Bazley's bounds for two particles on a sphere, with Lorentzian repulsion

Two spin-½ fermions on the surface of a sphere in ℝ³ have H = −½(∇₁² + ∇₂²) + V, with V = 5/(1 + r²) along the chord r, for unit radius. E is the lowest level of symmetry ¹P°, whose states are functions of r times z₁ + z₂.

Bounds are rounded outwards (lower ones down, upper ones up). Gaps come from the printed numbers.

Write the state as f(r) times the free state with orbital momenta 0 and 1. On f, H = 1 + K + V, and means ⟨…⟩ have the weight r(4 − r²) on [0, 2]. Here Krᵏ = ¼k(k + 4) rᵏ − k² rᵏ⁻², so Kr² = −4 + 3r² and Kr⁴ = −16r² + 8r⁴. ⟨Krᵏ⟩ = 0 gives ⟨r²⟩ = 4/3, ⟨r⁴⟩ = 8/3, ⟨r⁶⟩ = 32/5, ⟨r⁸⟩ = 256/15 and ⟨r¹⁰⟩ = 1024/21.

K has eigenfunctions f₀ = 1, f₁ = 1 − (3/4)r² and f₂ = 1 − 2r² + (5/8)r⁴, at 0, 3 and 8, and ⟨f₁²⟩ = ⟨1 − (3/2)r² + (9/16)r⁴⟩ = 1 − 2 + 3/2 = 1/2 and ⟨f₂²⟩ = ⟨1 − 4r² + (21/4)r⁴ − (5/2)r⁶ + (25/64)r⁸⟩ = 1 − 16/3 + 14 − 16 + 20/3 = 1/3. If P projects on the first n, Schwarz's inequality gives Bazley's V ≥ P(PV⁻¹P)⁻¹P. K plus this smaller operator is an n × n matrix with all other levels untouched, so its levels are lower bounds. V⁻¹ = (1 + r²)/5 needs
⟨f₀|1 + r²|f₀⟩ = ⟨1 + r²⟩ = 1 + 4/3 = 7/3
⟨f₀|1 + r²|f₁⟩ = ⟨1 + (1/4)r² − (3/4)r⁴⟩ = 1 + 1/3 − 2 = −2/3
⟨f₁|1 + r²|f₁⟩ = ⟨1 − (1/2)r² − (15/16)r⁴ + (9/16)r⁶⟩ = 1 − 2/3 − 5/2 + 18/5 = 43/30
⟨f₀|1 + r²|f₂⟩ = ⟨1 − r² − (11/8)r⁴ + (5/8)r⁶⟩ = 1 − 4/3 − 11/3 + 4 = 0
⟨f₁|1 + r²|f₂⟩ = ⟨1 − (7/4)r² − (5/8)r⁴ + (53/32)r⁶ − (15/32)r⁸⟩ = 1 − 7/3 − 5/3 + 53/5 − 8 = −2/5
⟨f₂|1 + r²|f₂⟩ = ⟨1 − 3r² + (5/4)r⁴ + (11/4)r⁶ − (135/64)r⁸ + (25/64)r¹⁰⟩ = 103/105.
Normalized, V⁻¹ ≈ [[0.4667, −0.1886, 0], [−0.1886, 0.5733, −0.1960], [0, −0.1960, 0.5886]], which is inverted before rounding.
n = 1 gives the level 5/(7/3) ≈ 2.143 < 3, so E − 1 ≥ 2.142.
For n = 2, inverting and adding K gives [[2.471, 0.813], [0.813, 5.011]], with lowest eigenvalue 3.741 − √(1.27² + 0.813²) ≈ 2.233 < 8, so E − 1 ≥ 2.233.
For n = 3, inverting and adding K gives [[2.521, 0.936, 0.311], [0.936, 5.315, 0.771], [0.311, 0.771, 9.956]], with lowest eigenvalue 2.236 < 15, so E − 1 ≥ 2.235.

Rayleigh–Ritz in the same functions gives upper bounds. Here are the bounds on E − 1, with gaps relative to V's shift of this level, about 2.24.
n | lower | upper | gap
1 | 2.142 | 2.530 | 17%
2 | 2.2334 | 2.2371 | 0.17%
4 | 2.236066 | 2.236096 | 0.0013%
8 | 2.2360923146 | 2.2360923225 | 3.5×10⁻⁷%
Altogether 3.2360923146 ≤ E ≤ 3.2360923225.